Anticommuting sets for the transverse-field Ising model on an infinite sawtooth chain

Each site has a spin ½ with Pauli matrices X, Y, Z, and a string is a product of these. H is the sum of h over all shifts of the site numbers by multiples of 2. Enclose the ground-state energy per cell, e₀, for
  (a) h = −Z₁Z₂ + Z₁Z₃ + Z₂Z₃ − 4X₁ − 4X₂
  (b) h = 2Z₁Z₂ + Z₁Z₃ + 2Z₂Z₃ − 4X₁ − 2X₂
  (c) h = Z₁Z₂ + 4Z₁Z₃ + 4Z₂Z₃ − 3X₁ − 2X₂

Bounds are rounded outwards (lower ones down, upper ones up). Percentages come from the rounded numbers as printed.

(a) Giving each term its own lowest eigenvalue, e₀ ≥ −11. After averaging the state over shifts, a string and its shifts have the same mean. These terms anticommute:
  Z₁Z₂ with X₁, X₂
  Z₁Z₃ with X₁, X₃
  Z₂Z₃ with X₂, X₃
A sum Σ aP of mutually anticommuting strings squares to Σ a², so it is at least −√(Σ a²). Splitting the terms into such groups,
  −4X₁ − Z₁Z₂ ≥ −√(16 + 1) = −√17
  −4X₂ + Z₂Z₃ ≥ −√(16 + 1) = −√17
  Z₁Z₃ ≥ −1
and e₀ ≥ −1 − 2√17 ≥ −9.2463.

Putting a = ⟨P⟩ gives Σ⟨P⟩² ≤ 1 on any such set. These inequalities can be added with weights, even where the sets overlap. The weighted sets
  1 × {Z₁Z₂, X₁}
  1 × {Z₁Z₂, X₂}
  2 × {Z₁Z₃, X₁}
  2 × {Z₂Z₃, X₂}
add up to 2⟨Z₁Z₂⟩² + 2⟨Z₁Z₃⟩² + 2⟨Z₂Z₃⟩² + 3⟨X₁⟩² + 3⟨X₂⟩² ≤ 6. By Cauchy–Schwarz, with each squared coupling divided by its coefficient in that sum,
  ⟨h⟩² ≤ 6·(1/2 + 1/2 + 1/2 + 16/3 + 16/3) = 73,
so e₀ ≥ −√73 ≥ −8.5441.

For an upper bound, take the state (unnormalized, with Z = 1 on ↑), repeated every two sites:
  6|↑↑⟩ + 7|↑↓⟩ + 7|↓↑⟩ + 6|↓↓⟩ on sites 2 and 3, with ⟨X₂⟩ = ⟨X₃⟩ = 84/85, ⟨Z₂⟩ = ⟨Z₃⟩ = 0, ⟨Z₂Z₃⟩ = −13/85
A term's mean is the product of its parts' means in the blocks. This gives ⟨h⟩ = −13/85 − 4·(84/85) − 4·(84/85) = −137/17 ≤ −8.0588.

Hence −8.5441 ≤ e₀ ≤ −8.0588, a gap of 6.0% of the trial energy's depth below the spectrum's mean (at 0). A ring of 12 sites gives −8.215 (uncertified).

(b) Term by term, e₀ ≥ −11. Grouping the terms,
  −4X₁ + 2Z₁Z₂ ≥ −√(16 + 4) = −2√5
  −2X₂ + 2Z₂Z₃ ≥ −√(4 + 4) = −2√2
  Z₁Z₃ ≥ −1
and e₀ ≥ −1 − 2√2 − 2√5 ≥ −8.3006.

The weighted sets
  6 × {Z₁Z₂, X₁}
  3 × {Z₁Z₃, X₁}
  5 × {Z₂Z₃, X₂}
  1 × {Z₂Z₃, X₃}
add up to 6⟨Z₁Z₂⟩² + 3⟨Z₁Z₃⟩² + 6⟨Z₂Z₃⟩² + 10⟨X₁⟩² + 5⟨X₂⟩² ≤ 15. By Cauchy–Schwarz,
  ⟨h⟩² ≤ 15·(4/6 + 1/3 + 4/6 + 16/10 + 4/5) = 61,
so e₀ ≥ −√61 ≥ −7.8103.

For an upper bound, start from the state with X₁ = X₂ = 1, repeated every two sites. With c = cos θ and s = sin θ, U = exp(iθG/2) has U†PU = cP + i·sPG if P anticommutes with G. Apply U, with all its repeats, in turn for
  G = Y₂Z₃, c₁ = 24/25, s₁ = −7/25
  G = Z₁Y₂, c₂ = 24/25, s₂ = −7/25
Only products of the fixed strings have nonzero means in the starting state, so ⟨Z₁Z₂⟩ = c₁s₂ = −168/625, ⟨Z₁Z₃⟩ = 0, ⟨Z₂Z₃⟩ = s₁c₂ = −168/625, ⟨X₁⟩ = ⟨X₂⟩ = c₁c₂ = 576/625. This gives ⟨h⟩ = 2·(−168/625) + 2·(−168/625) − 4·(576/625) − 2·(576/625) = −6.6048.

Hence −7.8103 ≤ e₀ ≤ −6.6048, a gap of 18% of the trial energy's depth below the spectrum's mean (at 0). A ring of 12 sites gives −6.617.

(c) Term by term, e₀ ≥ −14. Grouping the terms,
  −3X₁ + 4Z₁Z₃ ≥ −√(9 + 16) = −5
  −2X₂ + 4Z₂Z₃ ≥ −√(4 + 16) = −2√5
  Z₁Z₂ ≥ −1
and e₀ ≥ −6 − 2√5 ≥ −10.4722.

The weighted sets
  1 × {Z₁Z₂, X₁}
  4 × {Z₁Z₃, X₁}
  4 × {Z₂Z₃, X₂}
add up to ⟨Z₁Z₂⟩² + 4⟨Z₁Z₃⟩² + 4⟨Z₂Z₃⟩² + 5⟨X₁⟩² + 4⟨X₂⟩² ≤ 9. By Cauchy–Schwarz,
  ⟨h⟩² ≤ 9·(1 + 16/4 + 16/4 + 9/5 + 4/4) = 531/5,
so e₀ ≥ −10.3054.

For an upper bound, take these blocks side by side, repeated every four sites:
  |↑⟩ + 3|↓⟩ on site 2, with ⟨X₂⟩ = 3/5, ⟨Z₂⟩ = −4/5
  |↑↑⟩ + 7|↑↓⟩ + |↓↓⟩ on sites 3 and 5, with ⟨X₃⟩ = ⟨X₅⟩ = 14/51, ⟨Z₃⟩ = 49/51, ⟨Z₅⟩ = −49/51, ⟨Z₃Z₅⟩ = −47/51
  3|↑⟩ + |↓⟩ on site 4, with ⟨X₄⟩ = 3/5, ⟨Z₄⟩ = 4/5
The terms of h and of its shift by 2 give e₀ ≤ [(−49/51)·(−4/5) + 4·(−49/51)·(49/51) + 4·(−4/5)·(49/51) − 3·(14/51) − 2·(3/5) + (49/51)·(4/5) + 4·(−47/51) + 4·(4/5)·(−49/51) − 3·(14/51) − 2·(3/5)]/2 ≤ −8.0187.

Hence −10.3054 ≤ e₀ ≤ −8.0187, a gap of 29% of the trial energy's depth below the spectrum's mean (at 0). A ring of 12 sites gives −8.074.